The lowest S level of four bosons on a centre of charge 6, by projecting the repulsion

Four identical spinless bosons of unit mass and charge −1 move around a fixed charge Z = 6. In the continuum and in atomic units, H = Σᵢ(pᵢ²/2 − 6/rᵢ) + Σᵢ<ⱼ 1/rᵢⱼ. The sector S has L = 0 and even parity, with multiplets at E₁ ≤ E₂ ≤ …. Enclose E₁.

Bounds and ranges are rounded outwards (lower ends down, upper ends up), with the blocks' levels rounded down. The shares kept and each step's gap come from the printed numbers.

Without repulsion the orbitals lie at −18/n², and S begins with 1s⁴ at −72; 1s³2s at −58.5. So E₁ ≥ −72. As Z → ∞ the lowest level becomes 1s⁴. The hydrogenic Slater integrals of 1s⁴, in units of Z, are F⁰ = 5/8 for 1s².

For a projector P on pair functions, Cauchy–Schwarz gives 1/r₁₂ ≥ P(P r₁₂ P)⁻¹P (Bazley). With a single function this replaces ⟨1/r₁₂⟩ by 1/⟨r₁₂⟩. At Z = 6 the six pairs of 1s⁴ S are:
pair | number | ⟨1/r₁₂⟩ | ⟨r₁₂⟩ | share kept
1s² S | 6 | F⁰ = 3.750 | 0.3646 | 73%
Summed over pairs, that keeps 16.5 of a repulsion of 22.5.

Let P cover all pairs from 1s, so that a boson outside this set feels no repulsion. Lower all omitted orbitals of each l to the first of them, written for instance ≥2s (Fox). This comparison Hamiltonian splits into blocks. The inner block, with all four in the set, has one state, at −55.543. The others have infinitely degenerate levels. Here are the lowest few, one for each symmetry of the core, which is named by its largest component:
1s³ S + ≥2s: −45.772 − 18/4 ≥ −50.272
1s² S + ≥2s, ≥2s: −33.258 − 18/4 − 18/4 ≥ −42.258
No such block undercuts −55.543, so E₁ ≥ −55.543.

Next we add hydrogenic shells or compact orbitals r^(l+j) exp(−12r), j = 0, 1, …, whose one-boson levels are also replaced by lower bounds. Compact (1,1) means one s and one p in all. At each step E₁ lies above the lesser of the two block columns, and below full CI in the same orbitals, all verified in interval arithmetic. Gaps are relative to 20.231, the best CI energy's rise above −72, and times leave out the integrals and the other moves.
step | added | states | inner block's lowest level | lowest other block | CI | gap | seconds | other moves tried, and their gaps
1 | 1s | 1 | −55.543 | S + ≥2s at −50.272 | −49.499 | 30% | 0.04 | –
2 | compact (1,1) | 9 | −53.551 | S + ≥2s at −48.981 | −50.278 | 16% | 0.01 | 2s: 21%
3 | compact (2,2,1) | 64 | −52.580 | S + ≥2s at −48.454 | −51.189 | 6.9% | 0.03 | 2s: 10%
4 | compact (3,3,2,1) | 355 | −52.203 | S + ≥2s at −48.275 | −51.571 | 3.1% | 0.2 | 2s: 4.2%; 2p: 6.8%
5 | compact (5,4,3,2) | 1505 | −52.050 | S + ≥2s at −48.207 | −51.745 | 1.5% | 0.4 | 2s: 2.1%; 2p: 3.1%
6 | compact (7,6,5,4,3) | 13683 | −51.958 | S + ≥2s at −48.157 | −51.767 | 0.94% | 2.4 | 2s: 1.4%; 2p: 1.5%
7 | 2s | 14813 | −51.957 | S + ≥3s at −45.657 | −51.769 | 0.93% | 1.9 | 2p: 0.94%
Thus −51.957 ≤ E₁ ≤ −51.769, from step 7.

These diagnostics are uncertified, and use unrounded values. The last CI state's repulsion of 18.0 comes mainly from the pair symmetries below. The fourth column is the share that the projection misses in each step's own CI state, or a dash if that has no such pairs. The last is how far the lowest inner level, whichever state that then is, falls if this symmetry's repulsion is dropped.
symmetry | pairs | repulsion | missed at steps 1–7 | fall
S | 5.99 | 17.9 | 27%, 6.8%, 2.9%, 1.9%, 1.5%, 1.0%, 1.0% | 20.0
P° | 0.01 | 0.0369 | –, 21%, 7.5%, 3.8%, 2.9%, 1.8%, 1.8% | 0.0500
In all 0.18 is missed, 99.6% of it in S pairs, against a last gap of 0.188. Traces aside, the CI state (in brackets, the inner block's) has 3.994 (3.994) s and 0.006 (0.005) p bosons, and in unscreened orbitals it includes 86.5% (87.1%) 1s⁴ and 9.2% (8.8%) 1s³2s.

The S continuum starts at the lowest S level of three bosons, which a separate calculation puts in [−43.56, −43.55]. So E₁ is bound by 8.20 to 8.41. With the inner block's next level in place of its lowest, the lower bound on E₂ first clears −51.769 at step 1, with −50.272, and reaches −45.657 at step 7, which proves E₂ − E₁ ≥ 6.112.

Beyond first order, Δ = E₁ + (2)Z² − 3.75000Z lies in [−2.457, −2.269]. Projection and CI at other charges give:
Z = 4 (1s–2s, 2p + 25 compact): E₁ in [−19.364, −19.271], Δ in [−2.364, −2.271]
Z = 10 (1s, 2p + 25 compact): E₁ in [−165.159, −164.769], Δ in [−2.659, −2.269]